Contact forces on a line: energy bounds for AABBC with masses 1 : 3 : 1

Particles on a continuous line, at zero total momentum, have H = Σpᵢ²/2mᵢ − Σgᵢⱼ δ(xᵢ − xⱼ), with ħ = 1, masses m_A = 1, m_B = 3 and m_C = 1, and couplings g_AA = 0, g_AB = 1, g_AC = 3, g_BB = 3 and g_BC = −1. Like particles are bosons. Bound the bottom E of the spectrum of AABBC, and test its stability.

Bounds given as decimals are rounded outwards (lower ones down, upper ones up), and decimal values of ε down. Percentages come from the printed numbers.

Pairs. If the kinetic energy is shared out as Σaᵢⱼpᵢⱼ², with pᵢⱼ conjugate to xᵢ − xⱼ, each attractive pair contributes at least −g²/4a. With μ the reduced mass, the naive a = 1/(8μ) drops the pairs' overall motion, and Hall and Post's a = (mᵢ + mⱼ)/(2μΣm) does not. Their optimized version also mixes spectators' momenta into each pᵢⱼ (particles are numbered alphabetically). Percentages are gaps to the best upper bound, relative to its size.
The attractive pairs AB, AC and BB get a = (1/6, 1/4, 1/12) and E ≥ 4 × (−3/2) + 2 × (−9) − 27 = −51 (272%), or a = (8/27, 2/9, 2/9) and E ≥ 4 × (−27/32) + 2 × (−81/8) − 81/8 = −135/4 (146%). With p₁₃ = (p₁ − p₃)/2 − (7/31)p₂ − (143/372)p₄ − (17/372)p₅, p₁₅ = (p₁ − p₅)/2 − (1/10)p₂ + (11/225)(p₃ + p₄) and p₃₄ = (p₃ − p₄)/2, the shares can be a = (0.2233, 0.7347, 0.3213), rounded down, and E ≥ −17.61 (29%).

Orderings. Cut space into the orderings of the particles, and split each contact's g into shares y and y′ for the two orderings that meet there. In one ordering, give the particles numbers u that step up by y from left to right. Completing the squares |∂ᵢΨ + 2mᵢuᵢΨ|², with Σmu shifted to 0, absorbs those shares and leaves the energy ε = −2[Σmu² − (Σmu)²/Σm], so E ≥ min ε. One choice is y = g/2. Another is Barta's, 2mᵢuᵢ = −∂ᵢ ln ψ for ψ = exp(−Σκᵢⱼ|xᵢ − xⱼ|) with κ = μg, and then ε is ψ's local energy. Mirror images are counted together.
Here κ = 0 (AA), 3/4 (AB), 3/2 (AC), 9/2 (BB) and −3/4 (BC).
ordering | ε for y = g/2 | 2mu from ψ | its ε
AABBC | −12 | −3, −3, −9/4, 27/4, 3/2 | −297/16
AABCB | −3 | −3, −3, −9/4, 3, 21/4 | −303/16
AACBB | −16 | −3, −3, 9/2, −15/4, 21/4 | −417/16
ABABC | −43/9 | −3, −15/4, −3/2, 27/4, 3/2 | −267/16
ABACB | −118/9 | −3, −15/4, −3/2, 3, 21/4 | −273/16
ABBAC | −238/9 | −3, −15/4, 21/4, 0, 3/2 | −201/16
ABBCA | −16 | −3, −15/4, 21/4, −3/2, 3 | −273/16
ABCAB | −12 | −3, −15/4, 0, 3/2, 21/4 | −201/16
ABCBA | −3 | −3, −15/4, 0, 15/4, 3 | −219/16
ACABB | −46 | −3, 3/2, 0, −15/4, 21/4 | −201/16
ACBAB | −7 | −3, 3/2, −21/4, 3/2, 21/4 | −255/16
BAABC | −3 | −21/4, −3/2, −3/2, 27/4, 3/2 | −249/16
BAACB | −10 | −21/4, −3/2, −3/2, 3, 21/4 | −255/16
BABAC | −133/9 | −21/4, −3/2, 21/4, 0, 3/2 | −183/16
BACAB | −57 | −21/4, −3/2, 0, 3/2, 21/4 | −183/16
BBAAC | −22 | −21/4, 15/4, 0, 0, 3/2 | −129/16
Halving is limited by BACAB, where u = (0, 1/2, 2, 7/2, 4) and E ≥ −2[129/2 − 18²/9] = −57 (316%). Barta's choice is limited by AACBB, and gives E ≥ −417/16 (90%).

Best shares. Maximizing min ε, with y + y′ ≥ g at each contact, is a convex problem, whose solution is rounded here. The last column compares its multipliers with the orderings' probabilities in the best one-term trial state, each rounded so that they add up to 1.
ordering | y | ε | probability
AABBC | 0, 0.8, 1.5, −0.74 | −14.24 | 0.068 / 0.054
AABCB | 0, 1.26, 1.22, −0.26 | −14.31 | 0.010 / 0.023
AACBB | 0, 2.37, −2.22, 1.5 | −14.29 | 0.157 / 0.073
ABABC | 0.61, 0.2, 1.58, −0.59 | −14.35 | 0.050 / 0.041
ABACB | 0.88, −0.26, 2.05, −0.41 | −14.42 | 0.010 / 0.017
ABBAC | 0.66, 1.5, −0.58, 1.15 | −14.27 | 0.128 / 0.136
ABBCA | 0.76, 1.5, −1.62, 1.85 | −14.31 | 0.148 / 0.117
ABCAB | 0.96, 0.56, 0.95, 0.06 | −14.30 | 0.010 / 0.020
ABCBA | 0.94, 0.62, 0.62, 0.94 | −14.35 | 0.009 / 0.021
ACABB | 1.24, 0.63, −0.6, 1.5 | −14.24 | 0.126 / 0.157
ACBAB | 1.72, −1.56, 1.6, 0.24 | −14.23 | 0.074 / 0.057
BAABC | 0.39, 0, 1.63, −0.47 | −14.26 | 0.023 / 0.020
BAACB | 0.12, 0, 2.09, −0.53 | −14.30 | 0.006 / 0.009
BABAC | 0.34, 1.41, −0.63, 1.28 | −14.20 | 0.059 / 0.067
BACAB | 0.04, 0.91, 0.91, 0.04 | −14.15 | 0.003 / 0.005
BBAAC | 1.5, −0.41, 0, 1.76 | −14.32 | 0.119 / 0.183
So E ≥ −14.42, and with six decimals in y, E ≥ −14.28 (4.2%, 0.1 s).

Upper bounds. The state exp(−Σ c × gap between neighbours) is continuous if each rate c depends only on the two groups that the gap separates, and an ordering then has weight Π1/c, as does its mirror image.
Barta's ψ has c = 3 (A|ABBC), 21/4 (B|AABC), 3/2 (C|AABB), 6 (AA|BBC), 27/4 (AB|ABC), 3/2 (AC|ABB), 3/2 (BB|AAC) and 33/4 (BC|AAB), and the weighted mean of its ε gives E ≤ −12.34. Rates (2.8, 5.7, 2.4, 5.4, 7.1, 2.5, 2.6, 8.3) give −13.48, and a sum of six such terms gives −13.70 (12 s).

Result. The same method bounds the fragments, whose energies are the break-up thresholds. For the whole cluster, −14.28 ≤ E ≤ −13.70. The thresholds obey E(AAC) + E(BB) ≥ −11.58, E(ABB) + E(AC) ≥ −10.46, E(ABBC) ≥ −10.22 and E(AABB) ≥ −9.69, and the rest are no lower than the last, so AABBC is stable by at least 2.1.